Finite-size gap criteria for a qutrit chain with a matrix-product ground state

On an infinite chain with the states |0⟩, |1⟩, |2⟩, Ω has amplitudes ⋯A(s₁)A(s₂)⋯, where
A(0) = [[1,1], [1,1]]
A(1) = [[1,1], [−1,1]]
A(2) = [[1,1], [1,−1]]
In H = Σhᵢ, each h projects 2 adjacent sites on the kernel of their density matrix in Ω. Bound the bulk gap Δ.

All bounds are rounded outwards (lower ones down, upper ones up). The percentage width comes from the printed bounds, as does the percentage after “at least”, which is rounded down.

The entries of A(s₁)A(s₂) give the 2-site states that occur in Ω:
(1,1): 2|00⟩ + 2|02⟩ + 2|10⟩ + 2|12⟩ + 2|20⟩ + 2|22⟩
(1,2): 2|00⟩ + 2|01⟩ + 2|10⟩ + 2|11⟩ + 2|20⟩ + 2|21⟩
(2,1): 2|00⟩ + 2|02⟩ − 2|11⟩ + 2|21⟩
(2,2): 2|00⟩ + 2|01⟩ − 2|12⟩ + 2|22⟩
They span 4 of 9 dimensions. Products of length 2 span all 2×2 matrices and 3 sites have exactly 4 zero-energy states. So on any longer stretch those differ only by their end indices, and Ω is the infinite chain's only one. The range of h is the orthogonal complement, spanned by these orthogonal vectors (squared norms in brackets):
φ₁ = |10⟩ − |20⟩ (2)
φ₂ = |00⟩ − |01⟩ − |02⟩ (3)
φ₃ = |01⟩ − |02⟩ − |11⟩ + |12⟩ (4)
φ₄ = |10⟩ − |11⟩ − |12⟩ + |20⟩ − |21⟩ − |22⟩ (6)
φ₅ = 2|00⟩ + |01⟩ + |02⟩ − |10⟩ + |11⟩ + |12⟩ − |20⟩ − 2|21⟩ − 2|22⟩ (18)

H² is H plus anticommutators, and only those of overlapping terms can be negative. Projectors obey {h₁,h₂} ≥ −c(h₁ + h₂), where c² is the largest eigenvalue x < 1 of h₁h₂. Its distinct blocks with such an x above 0:
On the 27 states connected to |000⟩ h₁ and h₂ have ranks 15 and 15; (18x − 7)(9x − 4)(12x − 7)(3x − 2)(x − 1)⁷ = 0; x = 2/3
So c ≤ 0.817: H² ≥ (1 − 2c)H has coefficient −0.634 and fails.

Finite-size criteria. Let εₘ be the least nonzero level of m consecutive terms. Here ε₅ ≥ 0.1835, so for weights wⱼ the translates of (Σwⱼhⱼ)² sum to at least ε₅(Σwⱼ)²H/5, by Cauchy–Schwarz. That sum counts the products of terms n apart with weight qₙ = Σwⱼwⱼ₊ₙ. Compared with q₁H², it lacks only products of commuting terms, which are ≥ 0, and h² = h bounds its excess.
Knabe's flat weights: w = (1, 1, 1, 1, 1), q = (5, 4, 3, 2, 1), so 4H² + H ≥ (5²/5)·0.1835H, which is empty unless ε₅ > 1/5.
Gosset and Mozgunov's j(m + 1 − j): w = (5, 8, 9, 8, 5), q = (259, 224, 154, 80, 25), so 224H² + 35H ≥ (35²/5)·0.1835H, and Δ ≥ 0.0444.

The transfer map E(X) = ΣA(s)XA(s)ᵀ is [[3,3,3,3], [1,1,1,1], [1,1,1,1], [3,−1,−1,3]] on X₁₁,X₁₂,X₂₁,X₂₂. From x²(x² − 8x + 8) = 0 its top eigenvalue is λ = 4 + 2√2, with left eigenvector L = [[1,0.4142], [0.4142,1]] and right R = [[1,0.3333], [0.3333,0.6095]]. The next in modulus is 1.17, so the correlation length is 0.567.

Upper bound. Superpose, with phases zˣ = e^(ikx), the states in which site x has B in place of A, where B(0) = 0, B(1) = 3e₂₁ − 2e₂₂, B(2) = −e₂₁ + 4e₂₂ in matrix units eᵢⱼ. A term of H feels only the copies with B under it, and each φ contributes (from unrounded λ, L and R, here and below):
φ | N = ⟨φ|BA + zAB⟩ | tr(N†LNR)/‖φ‖²
φ₁ | −2e₂₁ − 2e₂₂ | 4.5523
φ₂ | −2ze₁₁ − 2ze₁₂ − 2ze₂₁ − 2ze₂₂ | 8.5839
φ₃ | −4e₂₁ + 4e₂₂ | 3.7712
φ₄ | −4ze₁₁ − 4ze₁₂ | 6.0697
φ₅ | (6+8z)e₂₁ + (6+8z)e₂₂ | 12.645 + 12.139 cos k
The sum 35.62 + 12.14 cos k, over λ²tr(LR) = 87.92, is the energy per site: 0.5432 at k = 0. Less their component −0.189 along Ω, copies 0,1,2,3 sites apart overlap by 1.17, 0.468, 0.116, 0.0199, and the Fourier sum of all overlaps is the squared norm per site, 2.386. So Δ ≤ 0.228. The single mode Σₓe^(ikx)(Oₓ − ⟨O⟩)Ω with O = |1⟩⟨2| and k = π gives 0.724. Optimizing B on 1, 2, 3, 4, 5 sites (8, 24, 72, 216, 648 parameters, 2 s) gives Δ ≤ 0.2255, 0.22450, 0.22442, 0.22441, 0.22441 at k = 0.

The lower bounds from each length follow, except Knabe's, which is never positive. A semidefinite program also finds a γ for which H² − γH splits into positive m-term pieces and positive distant products, so Δ ≥ γ.
m | largest matrix | εₘ ≥ | Gosset–Mozgunov | unknowns in the program | γ | seconds
2 | 27 | 0.1835 | none | 15 | 0.202 | 0.02
3 | 81 | 0.1835 | none | 276 | 0.2224 | 0.1
4 | 243 | 0.1835 | none | 3003 | 0.22420 | 9
5 | 729 | 0.1835 | 0.0444 | – | not run | 0.4

So 0.22420 ≤ Δ ≤ 0.22441, a width of 0.094% of the upper bound. The level ε₅ ≤ 0.1836, with <1, 2, 9, 48, 41% of its energy on successive terms, lies at least 18% below Δ: the ends put it inside the bulk gap.

Multiplying A(1) by t and rebuilding h gives these brackets, from γ on 3 terms and B on 4 sites:
t | correlation length | Δ
1/3 | 1.00 | 0.0448 to 0.116
1/2 | 0.991 | 0.0949 to 0.185
1 | 0.567 | 0.222 to 0.225
2 | 2.13 | 0 to 0.0315
3 | 4.66 | 0 to 0.00345